Casimir bounds for Ni₈Fe₂ as a 10-site fragment of the triangular lattice

Sites 1, 10 are Fe³⁺ (s = 5/2); sites 2…9 are Ni²⁺ (s = 1). H = Σ J Sᵢ·Sⱼ over 12 bonds (model values, cm⁻¹):
J = 10 on 1–2, 1–3, 2–3, 3–4, 4–5, 4–8, 5–6, 5–9, 6–9, 7–8, 7–10, 8–10
Bound E₀, the lowest of its 236,196 energies, by splitting H into solvable pieces.

Bounds are rounded outwards (lower ones down, upper ones up). Gaps, the slack and its shares come from the printed numbers.

If H is a sum of pieces, E₀ is at least the sum of their lowest eigenvalues. S(A) sums the spins on the sites A, so S(A)² = Σ s(s+1) + 2Σ Sᵢ·Sⱼ. Two such spins of sizes a and b, coupled to c (written a ⊗ b → c), have S(A)·S(B) = [c(c+1) − a(a+1) − b(b+1)]/2. Images are under the 4 symmetries generated by (6 9) and (1 10)(2 7)(3 8).

Minimizing each bond, E₀ ≥ −4×10×1×(5/2 + 1) − 8×10×1×(1 + 1) = −300. That would need S₃·S(1,2,4) = −3.5 − 2×2 = −7.5, below its minimum −5.5.

A star is a site with some of its neighbours. A linear program shares the couplings among stars:
  10 S₃·S(1,2,4) ≥ −10×1×(9/2 + 1) = −55; likewise S₈·S(4,7,10)
  10 S₅·S(4,6,9) ≥ −10×1×(3 + 1) = −40
  10 S₁·S₂ ≥ −10×1×(5/2 + 1) = −35; likewise S₇·S₁₀
  10 S₆·S₉ ≥ −10×1×(1 + 1) = −20
So E₀ ≥ −2×55 − 40 − 2×35 − 20 = −240. No weights do better: ⟨Sᵢ·Sⱼ⟩ = −3.5 on 1–2, 1–3, 7–10, 8–10; −1 on 2–3, 3–4, 4–8, 5–6, 5–9, 7–8; −2 on 4–5, 6–9 obeys all such inequalities at this energy. But it makes S(1,2,3)² = 12.75 + 2×(−2×3.5 − 1) = −3.25, below its minimum 0.75.

Adding triangles:
  10 S₄·S(3,5,8) ≥ −10×1×(3 + 1) = −40
  5 S(1,2,3)² ≥ 5×(1/2)×(3/2) = 3.75; likewise S(7,8,10)²
  5 S(5,6,9)² ≥ 0
Subtract the squares' s(s+1) terms, 35×2 + 10×8.75 = 157.5. So E₀ ≥ −40 + 2×3.75 − 157.5 = −190.

S(A)², S(B)² and S(A)·S(B) commute, so mixed pieces are solvable too, bonded or not:
  10 S₃·S(1,2,4) + 1.5 S(1,2,4)² is least at 1 ⊗ 5/2 → 3/2: 10×(−3.5) + 1.5×8.75 = −21.875 [2 images]
  10 S₅·S(4,6,9) + 2.5 S(4,6,9)² is least at 1 ⊗ 2 → 1: 10×(−3) + 2.5×6 = −15
  −3 S₄·S(1,2) + 3.5 S(1,2)² is least at 1 ⊗ 3/2 → 5/2: −3×1.5 + 3.5×3.75 = 8.625 [2 images]
  −5 S₄·S(6,9) + 2.5 S(6,9)² is least at 1 ⊗ 1 → 2: −5×1 + 2.5×2 = 0
Pairs in several pieces get their full J: 7 + 3 = 10 on 1–2; 3 − 3 = 0 on 1–4, 2–4; 5 − 5 = 0 on 4–6; 2×5 = 10 on 6–9 (and pairs equivalent by symmetry). Subtract the squares' s(s+1) terms, 25.5×2 + 10×8.75 = 138.5. So E₀ ≥ −2×21.875 − 15 + 2×8.625 − 138.5 = −180.

Any state's mean energy bounds E₀ from above. A collinear state with 2, 3, 5, 7, 8 down frustrates 2–3, 6–9, 7–8 and gives −4×25 − 5×10 + 3×10 = −120. In a coupled state Sᵢ acts as gᵢS(A) (projection theorem), with g = 1 at first. Joining A to B adds the energy K times the product S(A)·S(B), where K = Σ J gᵢgⱼ over the bonds between them:
  S₇ with S₁₀, 1 ⊗ 5/2 → 3/2: product (3.75 − 2 − 8.75)/2 = −3.5, K = 10, energy −35; g scales by (2 − 3.5)/3.75 = −2/5 and 7/5.
  S₄ with S(7,10), 1 ⊗ 3/2 → 5/2: product (8.75 − 2 − 3.75)/2 = 1.5, K = 0, energy 0; g scales by (2 + 1.5)/8.75 = 2/5 and 3/5.
  S₆ with S₉, 1 ⊗ 1 → 1: product (2 − 2 − 2)/2 = −1, K = 10, energy −10; g scales by 1/2 and 1/2.
  S(4,7,10) with S₈, 5/2 ⊗ 1 → 3/2: product (3.75 − 8.75 − 2)/2 = −3.5, K = 10×(2/5) + 10×(−6/25) + 10×(21/25) = 10, energy −35; g scales by (8.75 − 3.5)/3.75 = 7/5 and −2/5.
  S(4,7,8,10) with S(6,9), 3/2 ⊗ 1 → 5/2: product (8.75 − 3.75 − 2)/2 = 1.5, K = 0, energy 0; g scales by (3.75 + 1.5)/8.75 = 3/5 and 2/5.
  S(4,6…10) with S₅, 5/2 ⊗ 1 → 3/2: product (3.75 − 8.75 − 2)/2 = −3.5, K = 10×(42/125) + 2×10×(1/5) = 7.36, energy −25.76; g scales by (8.75 − 3.5)/3.75 = 7/5 and −2/5.
  S₁ with S₂, 5/2 ⊗ 1 → 3/2: product (3.75 − 8.75 − 2)/2 = −3.5, K = 10, energy −35; g scales by (8.75 − 3.5)/3.75 = 7/5 and −2/5.
  S(1,2) with S(4…10), 3/2 ⊗ 3/2 → 3: product (12 − 3.75 − 3.75)/2 = 2.25, K = 0, energy 0; g scales by 1/2 and 1/2.
  S(1,2,4…10) with S₃, 3 ⊗ 1 → 2: product (6 − 12 − 2)/2 = −4, K = 10×(7/10) + 10×(−1/5) + 10×(147/625) = 7.352, energy −29.408.
So E₀ ≤ −3×35 − 10 − 25.76 − 29.408 = −170.168, with S = 2.

method | certified E₀ | relative gap to −175.87
12 bonds | ≥ −300.00 | 71%
+ 22 stars | ≥ −240.00 | 36%
+ 3 triangles | ≥ −190.00 | 8.0%
6 pieces as above | ≥ −180.00 | 2.3%
SDP, ⟨O†O⟩ ≥ 0 for O linear in the spins (22 moments, <0.1 s) | ≥ −217.34 | 24%
SDP, O quadratic (416 moments, 0.2 s) | ≥ −177.41 | 0.88%
collinear | ≤ −120.00 | 32%
coupled | ≤ −170.16 | 3.2%
matrix-product state (22 multiplets kept, S = 2, 1 s) | ≤ −175.87 | 0

Uncertified ⟨Sᵢ·Sⱼ⟩, averaged over images, in the matrix-product state (coupled state in brackets): −3.50 (−3.50) on 1–2, −3.13 (−2.87) on 1–3, 0.90 (0.82) on 2–3, −1.13 (−1.17) on 3–4, −1.20 (−1.18) on 4–5, −0.83 (−0.70) on 5–6, −1.00 (−1.00) on 6–9. The last split's slack, −175.87 + 180 = 4.13, divides among its pieces by how far their means in that state (from unrounded correlations) exceed their minima:
piece | mean | minimum | share with images
10 S₃·S(1,2,4) + 1.5 S(1,2,4)² | −21.12 | −21.875 | 37%
−3 S₄·S(1,2) + 3.5 S(1,2)² | 9.21 | 8.625 | 28%
10 S₅·S(4,6,9) + 2.5 S(4,6,9)² | −14.12 | −15 | 21%
−5 S₄·S(6,9) + 2.5 S(6,9)² | 0.57 | 0 | 14%